A band-filling lower bound for the Kondo lattice model on the simple cubic lattice at n = 1

Spin-½ electrons move on an infinite three-dimensional lattice. Each site i also has a localized spin ½, labelled i′. The bond vectors, in the lattice basis, are (1,0,0), (0,1,0), (0,0,1). Each site has six bonds.

  H = −Σ_bonds t T_ij + Σ_sites J_K S_i·S_i′,

with T_ij = Σ_σ (c†_iσ c_jσ + h.c.), n_i = n_i↑ + n_i↓ and S_i the spin at i. Here t = 1 and J_K = 6. There is n = 1 electron per site, and e is the ground-state energy per site. How well does Pauli's principle for composite fermions bound e?

Bounds are rounded outwards (lower ones down, upper ones up). Gaps and percentages come from the printed numbers.

All sites are equivalent, so a ground state averaged over lattice symmetries and spin rotations has ⟨n_iσ⟩ = 1/2. Let F_i = (S_i′·σ)c_i, with σ the Pauli matrices, and y = S_i·S_i′. Summed over spin, c†F = 2y and F†F = (3/4)n_i − 2y. The mean anticommutators are 1 for c and 3/4 − 2⟨y⟩ for F, with no cross term, and ⟨y⟩ ≥ −3/4 makes the latter at most 9/4. For any μ and λ, H − (μ − 3λ/4)N is a quadratic form in (c, F), and each level ε of the hopping matrix gives it the block [[ε − μ, 1.5 + λ/2], [1.5 + λ/2, λ]]. Since 0 ≤ A†A ≤ {A, A†} for any sum A of these operators, the matching block of occupations lies between 0 and diag(1, 9/4). Its least energy f is the sum of the negative eigenvalues of that diagonal matrix times the form's block. They solve E² − τE + D = 0, with τ the product's trace and D its determinant. With both spins,
  e ≥ μ − 0.75λ + 2 avg f(ε),
where avg is the mean over the levels.

The band is ε = −2 cos k₁ − 2 cos k₂ − 2 cos k₃. Let w sum the products of t over the walks of j steps from the origin to each site. By j:
    1: 1 on (−1,0,0), (0,−1,0), (0,0,−1), (0,0,1), (0,1,0), (1,0,0). Σw² = 6.
    2: 6 on (0,0,0); 2 on (−1,−1,0), (−1,0,−1), (−1,0,1), (−1,1,0), (0,−1,−1), (0,−1,1), (0,1,−1), (0,1,1), (1,−1,0), (1,0,−1), (1,0,1), (1,1,0); 1 on (−2,0,0), (0,−2,0), (0,0,−2), (0,0,2), (0,2,0), (2,0,0). Σw² = 90.
    3: 15 on 6 sites; 6 on 8 sites; 3 on 24 sites; 1 on 6 sites. Σw² = 1860.
    4: 90 on (0,0,0); 48 on 12 sites; 28 on 6 sites; 12 on 24 sites; 6 on 12 sites; 4 on 24 sites; 1 on 6 sites. Σw² = 44730.
    5: 310 on 6 sites; 180 on 8 sites; 110 on 24 sites; 45 on 6 sites; 30 on 24 sites; 20 on 24 sites; 10 on 24 sites; 5 on 24 sites; 1 on 6 sites. Σw² = 1172556.
    6: 1860 on (0,0,0); 1200 on 12 sites; 795 on 6 sites; 480 on 24 sites; 300 on 12 sites; 210 on 24 sites; 90 on 8 sites; 66 on 6 sites; 60 on 48 sites; 30 on 24 sites; 20 on 12 sites; 15 on 24 sites; 6 on 24 sites; 1 on 6 sites. Σw² = 32496156.
The moment M_j = avg ε^j is (−1)^j w at the start, and M_2j = Σw². So M_2 = 6, M_4 = 90, M_6 = 1860 and M_8 = 44730, and odd ones vanish.

A site's |t| add up to 6, so x = ε/6 lies in [−1, 1], and any polynomial p(x) ≤ f there gives a bound. It suffices that p ≤ 0, p ≤ τ and p² − τp + D ≥ 0, which exact root isolation confirms. The mean of x^j is M_j/6^j, shown rounded where it is long.
  μ = −1.2, λ = 0.5: τ = ε + 2.325, D = 1.125ε − 5.540625, p = −1.553x² + 2.961x − 1.476, and −1.575 + 2(−1.476 − 1.553 × 1/6) gives e ≥ −5.0447.
  μ = −1, λ = 0.5: τ = ε + 2.125, D = 1.125ε − 5.765625, p = 0.238x⁴ − 0.091x³ − 1.658x² + 3.077x − 1.567, and −1.375 + 2(−1.567 − 1.658 × 1/6 + 0.238 × 5/72) gives e ≥ −5.0287.
  μ = −1.1, λ = 0.5: τ = ε + 2.225, D = 1.125ε − 5.653125, p = −0.288x⁶ − 0.086x⁵ + 0.558x⁴ + 0.028x³ − 1.716x² + 3.012x − 1.514, and −1.475 + 2(−1.514 − 1.716 × 1/6 + 0.558 × 5/72 − 0.288 × 0.039866) gives e ≥ −5.0205.
For the last, with each entry rounded from its exact value:
ε | τ | D | roots | f | p
−6 | −3.775 | −12.403 | −5.883, 2.108 | −5.883 | −5.914
−4.5 | −2.275 | −10.716 | −4.603, 2.328 | −4.603 | −4.604
−3 | −0.775 | −9.028 | −3.417, 2.642 | −3.417 | −3.419
−1.5 | 0.725 | −7.341 | −2.371, 3.096 | −2.371 | −2.372
0 | 2.225 | −5.653 | −1.513, 3.738 | −1.513 | −1.514
1.5 | 3.725 | −3.966 | −0.864, 4.589 | −0.864 | −0.866
3 | 5.225 | −2.278 | −0.405, 5.630 | −0.405 | −0.406
4.5 | 6.725 | −0.591 | −0.087, 6.812 | −0.087 | −0.104
6 | 8.225 | 1.097 | 0.136, 8.089 | 0 | −0.006

Upper bounds come from trial states. Uncorrelated sites, filled at random so as to minimize just the on-site terms, have energy −4.5. A Fermi sea among frozen local spins (hardly any net spin) gives e ≤ −2.6458. Separate rods holding 1/2 of the bonds, in matrix-product states of bond dimension 50, give e ≤ −4.6674. A gap is the distance from a lower bound to −4.6674, relative to the energy −4.5 + 4.6674 = 0.1674 gained over the uncorrelated sites.

Higher degrees use longer walks:
highest degree allowed | μ | λ | lower bound | gap | seconds
2 | −1.2 | 0.5 | −5.0447 | 225% | 0.2
4 | −1 | 0.5 | −5.0287 | 216% | 0.2
6 | −1.1 | 0.5 | −5.0205 | 211% | 0.2
8 | −1.13 | 0.53 | −5.0156 | 208% | 0.3
12 | −1.15 | 0.54 | −5.0148 | 208% | 0.4
16 | −1.17 | 0.55 | −5.0143 | 207% | 0.5
24 | −1.17 | 0.55 | −5.0139 | 207% | 0.8

Bounding the two parts of H separately gives −2.0252 for the free band (at degree 24) and −4.5 for the on-site term, or −6.5252 together, a gap of 1110%. The table's last row closes 81% of that. With λ = 0, which leaves out the identity for F†F, degree 24 gives −5.0809 in place of −5.0139.

Anderson's bound instead spreads one cell of H over equivalent terms of an operator h on the sites 000 001 010 100, numbered from 1, and takes its lowest level over all particle numbers. Sites are named by position, so 100 is the site at (1,0,0). The best weights round to
  h = −3(T_12 + T_13 + T_14)/3 + 5.85 S_1·S_1′ + 0.15(S_2·S_2′ + S_3·S_3′ + S_4·S_4′)/3.
With 0, 1, 2, … electrons the lowest levels are about 0.00, −4.99, −5.19, −5.223, −5.255, −5.223, −5.19, −4.99, 0.00. The proved minimum gives e ≥ −5.2551.
Below, n varies, and new upper bounds are from mean-field states or uncorrelated sites.
n | separate parts | degree 24 | cluster | upper bound
1/4 | −2.1397 | −1.8200 | −2.2949 | −1.1721
1/2 | −3.8356 | −3.1692 | −3.7765 | −2.2500
3/4 | −5.2906 | −4.2337 | −4.8242 | −3.3750
1 | −6.5252 | −5.0139 | −5.2551 | −4.6674
The cluster never beats the degree-24 bound here.

Result: −5.0139 ≤ e ≤ −4.6674, a gap of 207%. The lower bound comes from band filling at degree 24, by a separate certificate that is not shown.